Blume–Capel model on the oblique lattice, with J₁, J₂, J₃, J₄, h and D

The infinite oblique lattice consists of the integer points (x, y), with metric R² = 3x² + 2xy + 4y². Each site has a spin S = 0 or ±1, and H = Σ J SᵢSⱼ + Σ D Sᵢ² − Σ h Sᵢ, counting each pair once, with couplings labelled by symmetry class.

class | R² | example | pairs per site
1 | 3 | (0,0) to (1,0) | 1
2 | 4 | (0,0) to (0,1) | 1
3 | 5 | (1,0) to (0,1) | 1
4 | 9 | (0,0) to (1,1) | 1

Bound the ground-state energy per site, E₀, for (J₁, J₂, J₃, J₄, h, D) = (−4, 1, −3, 4, 2, 1), (6, 3, 4, 4, 29, −1), (6, 1, 6, −4, 2, 7) and (10, −2, 9, −8, 9, 14).

With spatial averages M = ⟨S⟩, Q = ⟨S²⟩ and C = ⟨SᵢSⱼ⟩, the energy per site is E = J₁C₁ + J₂C₂ + J₃C₃ + J₄C₄ − hM + DQ. An inequality that holds in every state of a small cluster can be averaged over all the cluster's symmetry images. That makes it a linear constraint on these moments in any configuration, periodic or not. Below, a, b, c, … are the values on a cluster's sites, in order, and brackets give the classes of their pairs. Each step adds a constraint that the last optimum violates, and minimizes E again. The steps were picked from a wider search, with the final certificate known.

For (−4, 1, −3, 4, 2, 1), E = −2M + Q − 4C₁ + C₂ − 3C₃ + 4C₄. Term by term, E ≥ −14 at the moments (M, Q, C₁, C₂, C₃, C₄) = (1, 0, 1, −1, 1, −1).
On the site a (0,0), the integer N = a has ⟨N⟩ = M and ⟨N²⟩ = Q, so N(N−1) ≥ 0 gives L₁ = −M + Q ≥ 0. It was −1 at the last optimum; now linear programming gives E ≥ −13 at (1, 1, 1, −1, 1, −1).
On (0,0), (1,1) [in class 4], (a+b)(a+b−1) ≥ 0 gives L₂ = −M + Q + C₄ ≥ 0. It was −1; now E ≥ −11 at (0, 1, 1, −1, 1, −1).
On the triangle a (0,0), b (1,0), c (0,1) [ab in class 1; ac in 2; bc in 3], (2a−3b+2c)(2a−3b+2c−1) ≥ 0 gives L₃ = −M + 17Q − 12C₁ + 8C₂ − 12C₃ ≥ 0. It was −15; now E ≥ −73/8 at (0, 1, 1, 7/8, 1, −1).
On (0,0), (1,0), (1,1) [ab in 1; bc in 2; ac in 4], (3a−b+3c)(3a−b+3c−1) ≥ 0 gives L₄ = −5M + 19Q − 6C₁ − 6C₂ + 18C₄ ≥ 0. It was −41/4; now E ≥ −89/12 at (0, 1, 1, −5/6, −5/36, −1).
On the sites of L₃, (a−b+c)(a−b+c−1) ≥ 0 gives L₅ = −M + 3Q − 2C₁ + 2C₂ − 2C₃ ≥ 0. It was −7/18, but (0, 1, 5/12, −1/4, 5/6, −1) still reaches −89/12.
On the sites of L₃, (a−2b+2c)(a−2b+2c−1) ≥ 0 gives L₆ = −M + 9Q − 4C₁ + 4C₂ − 8C₃ ≥ 0. It was −1/3; now E ≥ −37/5 at (1/5, 1, 3/5, 0, 4/5, −4/5).
On the sites of L₂, −a − b + ab ≥ −1 in all 3² states, so L₇ = 1 − 2M + C₄ ≥ 0. It was −1/5; now E ≥ −303/41 at (1/41, 1, 21/41, −9/41, 31/41, −39/41).
On the sites of L₃, −ab + ac − bc ≥ −1 in all 3³ states, so L₈ = 1 − C₁ + C₂ − C₃ ≥ 0. It was −20/41; now E ≥ −213/31 at (11/31, 1, 1, 1, 1, −9/31).
On the sites of L₄, −ab + ac − bc ≥ −1 in all 3³ states, so L₉ = 1 − C₁ − C₂ + C₄ ≥ 0. It was −40/31; now E ≥ −6 at (0, 1, 0, 0, 1, −1).
The certificate is E + 6 = L₂ + (1/2)L₇ + (5/2)L₈ + (3/2)L₉ + (1/2)(1 − C₃) + (1 + C₄), in which no term is negative. From above, a search of periodic cells suggests S = −1 where x + y ≡ 0, 1 mod 4; otherwise S = +1 (4-site cell). Per cell SᵢSⱼ sums to 0 over 4, 0 over 4, 4 over 4 and −4 over 4 pairs, which matches the optimum, so E₀ = −6.
Relative to the ordering energy (a uniformly random configuration’s energy minus this one’s), 2/3 + 6 = 20/3, the gap went 120%, 105%, 75%, 47%, 21%, 21%, 21%, 21%, 13%, 0, and dropping one constraint reopens it to 0.79% (L₂), 17% (L₈) or 13% (L₉). Dropping just L₇ costs nothing. For general couplings the multipliers are D on L₂, (h − D)/2 on L₇, (J₂ − J₁)/2 on L₈, (−J₁ − J₂)/2 on L₉, (J₁ − J₂ − 2J₃)/2 on (1 − C₃) and (J₁ + J₂ + 2J₄ − h − D)/2 on (1 + C₄). Varying D alone, the proof holds for 0 ≤ D ≤ 2.

For (6, 3, 4, 4, 29, −1), E = −29M − Q + 6C₁ + 3C₂ + 4C₃ + 4C₄. With L₁ to L₉, E ≥ −39 at (1, 1, −1, −1, −1, 1).
On (0,0), (1,0) [in class 1], −a − b + ab ≥ −1 in all 3² states, so L₁₀ = 1 − 2M + C₁ ≥ 0. It was −2; now E ≥ −27 at (1, 1, 1, −1, −1, 1).
On (1,0), (0,1) [in class 3], −a − b + ab ≥ −1 in all 3² states, so L₁₁ = 1 − 2M + C₃ ≥ 0. It was −2; now E ≥ −37/2 at (1/2, 1, 0, −1, 0, 0).
On (0,0), (0,1) [in class 2], −a − b + ab ≥ −1 in all 3² states, so L₁₂ = 1 − 2M + C₂ ≥ 0. It was −1; now E ≥ −18 at (0, 1, −1, −1, −1, −1).
On the parallelogram a (0,0), b (1,0), c (0,1), d (1,1) [ab, cd in 1; ac, bd in 2; bc in 3; ad in 4], N = a+b+c+d has ⟨N⟩ = 4M and ⟨N²⟩ = 4Q + 4C₁ + 4C₂ + 2C₃ + 2C₄, so (N−1)(N−2) ≥ 0 gives L₁₃ = 1 − 6M + 2Q + 2C₁ + 2C₂ + C₃ + C₄ ≥ 0. It was −3; now E ≥ −31/2 at (1/2, 1, 0, 0, 0, 0).
The certificate is E + 31/2 = (19/6)L₇ + (13/3)L₁₀ + (19/6)L₁₁ + (4/3)L₁₂ + (5/6)L₁₃ + (8/3)(1 − Q). Take S = −1 where 2x + y ≡ 0 mod 4; otherwise S = +1 (4-site cell). Per cell SᵢSⱼ sums to 0 over 4, 0 over 4, 0 over 4 and 0 over 4 pairs, which matches the optimum, so E₀ = −31/2.
Relative to the ordering energy, −2/3 + 31/2 = 89/6, the gap went 158%, 78%, 20%, 17%, 0, and dropping one constraint reopens it to 13% (L₇), 44% (L₁₀), 37% (L₁₁), 5.4% (L₁₂) or 17% (L₁₃). As C₁ = −(1/3)L₇ + (1/3)L₁₀ − (1/3)L₁₁ − (2/3)L₁₂ + (1/3)L₁₃ + (2/3)(1 − Q), any configuration within ε of E₀ has −(1/2)ε ≤ C₁ ≤ (2/5)ε.

For (6, 1, 6, −4, 2, 7), E = −2M + 7Q + 6C₁ + C₂ + 6C₃ − 4C₄. With L₁ to L₁₃, E ≥ −16 at (−1/2, 0, −1, −1, −1, 1).
On the sites of L₂, (a−b)(a−b−1) ≥ 0 gives L₁₄ = Q − C₄ ≥ 0. It was −1; now E ≥ −35/3 at (−2/3, 0, −1, −1, −1, 0).
On the sites of L₁₁, (a+b)(a+b−1) ≥ 0 gives L₁₅ = −M + Q + C₃ ≥ 0. It was −1/3; now E ≥ −11 at (−1, 0, −1, −1, −1, 0).
On the sites of L₁₀, (a+b)(a+b+1) ≥ 0 gives L₁₆ = M + Q + C₁ ≥ 0. It was −2; now E ≥ −19/2 at (0, 1, −1, −1/2, −1, 1).
On the sites of L₃, b² + c² + ab + ac + 2bc ≥ 0 in all 3³ states, so L₁₇ = 2Q + C₁ + C₂ + 2C₃ ≥ 0. It was −3/2; now E ≥ −8 at (0, 1, −1, 1, −1, 1).
On the sites of L₄, a² + c² + ab − 2ac − bc ≥ 0 in all 3³ states, so L₁₈ = 2Q + C₁ − C₂ − 2C₄ ≥ 0. It was −2; now E ≥ −4 at (1/4, 1, −1/2, −1/2, −1/2, 1).
On a (0,−1), b (−1,0), c (0,0), d (1,0), e (0,1), add these lines, whose means follow the arrows:
  −(a + e) → −2M
  a² + b² + d² + e² → 4Q
  3(bc + cd) → 6C₁
  2(ab + de) → 4C₃
  −2(ad + be) → −4C₄
Over 3⁵ states the least sum is −4, so L₁₉ = 2 − M + 2Q + 3C₁ + 2C₃ − 2C₄ ≥ 0. It was −3/4; now E ≥ −3 at (3/11, 8/11, −3/11, −3/11, −5/11, 8/11).
The certificate is E + 3 = (1/3)L₁₁ + (1/3)L₁₄ + (3/2)L₁₇ + (1/2)L₁₈ + (4/3)L₁₉. Take S = −1 where x − y ≡ 0, 1 mod 4; otherwise S = +1 (4-site cell). Per cell SᵢSⱼ sums to 0 over 4, 0 over 4, −4 over 4 and 4 over 4 pairs, and the moments are (0, 1, 0, 0, −1, 1), so E₀ = −3.
Relative to the ordering energy, 14/3 + 3 = 23/3, the gap went 170%, 113%, 104%, 85%, 65%, 13%, 0, and dropping one constraint reopens it to 0.82% (L₁₄), 30% (L₁₇), 3.7% (L₁₈) or 13% (L₁₉). Dropping just L₁₁ costs nothing. The simpler choice of S = −1 where x − y ≡ 0 mod 3; otherwise S = +1 (3-site cell) has moments (1/3, 1, −1/3, −1/3, −1/3, 1), so the certificate's nonzero term is L₁₇ = 2/3, and it lies (3/2)·(2/3) = 1 above the lower bound.

For (10, −2, 9, −8, 9, 14), E = −9M + 14Q + 10C₁ − 2C₂ + 9C₃ − 8C₄. With L₁ to L₁₉, E ≥ −36/7 at (1/7, 4/7, −5/7, 3/7, −3/7, 0).
On the sites of L₁₀, (a+b)(a+b−1) ≥ 0 gives L₂₀ = −M + Q + C₁ ≥ 0. It was −2/7; now E ≥ −34/7 at (1/7, 6/7, −5/7, 1, −5/7, 0).
On the sites of L₄, ab − ac − bc ≥ −1 in all 3³ states, so L₂₁ = 1 + C₁ − C₂ − C₄ ≥ 0. It was −5/7; now E ≥ −52/11 at (3/11, 8/11, −5/11, 1/11, −5/11, 5/11).
On a (1,−1), b (0,0), c (1,0), d (0,1), e (1,1), f (0,2), add:
  −(a + f) − 2(b + c + d + e) → −10M
  2(b² + c² + d² + e²) → 8Q
  4(bc + de) → 8C₁
  ac + bd + ce + df → 4C₂
  4cd + 2(ab + ef) → 8C₃
  −be → −C₄
Over 3⁶ states the least sum is −3, so L₂₂ = 3 − 10M + 8Q + 8C₁ + 4C₂ + 8C₃ − C₄ ≥ 0. It was −14/11; now E ≥ −37/9 at (1/9, 7/9, −1/3, 1/9, −2/3, 5/9).
The certificate is E + 37/9 = (10/3)L₁₅ + (1/2)L₁₇ + (5/2)L₁₈ + (1/9)L₁₉ + (20/9)L₂₁ + (5/9)L₂₂. Take S = 0 where 3x + y ≡ 0, 2 mod 9; S = −1 for 1, 5, 6; otherwise S = +1 (9-site cell). Per cell SᵢSⱼ sums to −3 over 9, 1 over 9, −6 over 9 and 5 over 9 pairs, which matches the optimum, so E₀ = −37/9.
Relative to the ordering energy, 28/3 + 37/9 = 121/9, the gap went 7.7%, 5.5%, 4.6%, 0, and dropping one constraint reopens it to 7.9% (L₁₅), 1.4% (L₁₇), 9.7% (L₁₈), 0.10% (L₁₉), 5.5% (L₂₁) or 4.6% (L₂₂). For general couplings the multipliers are (3J₃ + h − 3J₁ − J₂ − 2J₄ − D)/3 on L₁₅, (J₁ − J₂ + 2J₄ − h + D)/2 on L₁₇, (D − J₃)/2 on L₁₈, (8J₂ + 6J₃ + h − 6J₁ − 14J₄ − 7D)/9 on L₁₉, (21J₁ − 31J₂ − 3J₃ + 34J₄ − 5h + 8D)/18 on L₂₁ and (3J₁ − J₂ − 3J₃ + 4J₄ + h + 2D)/18 on L₂₂. Varying h alone, the proof holds for 8 ≤ h ≤ 10.

The searches whose results were kept took 0.4 s.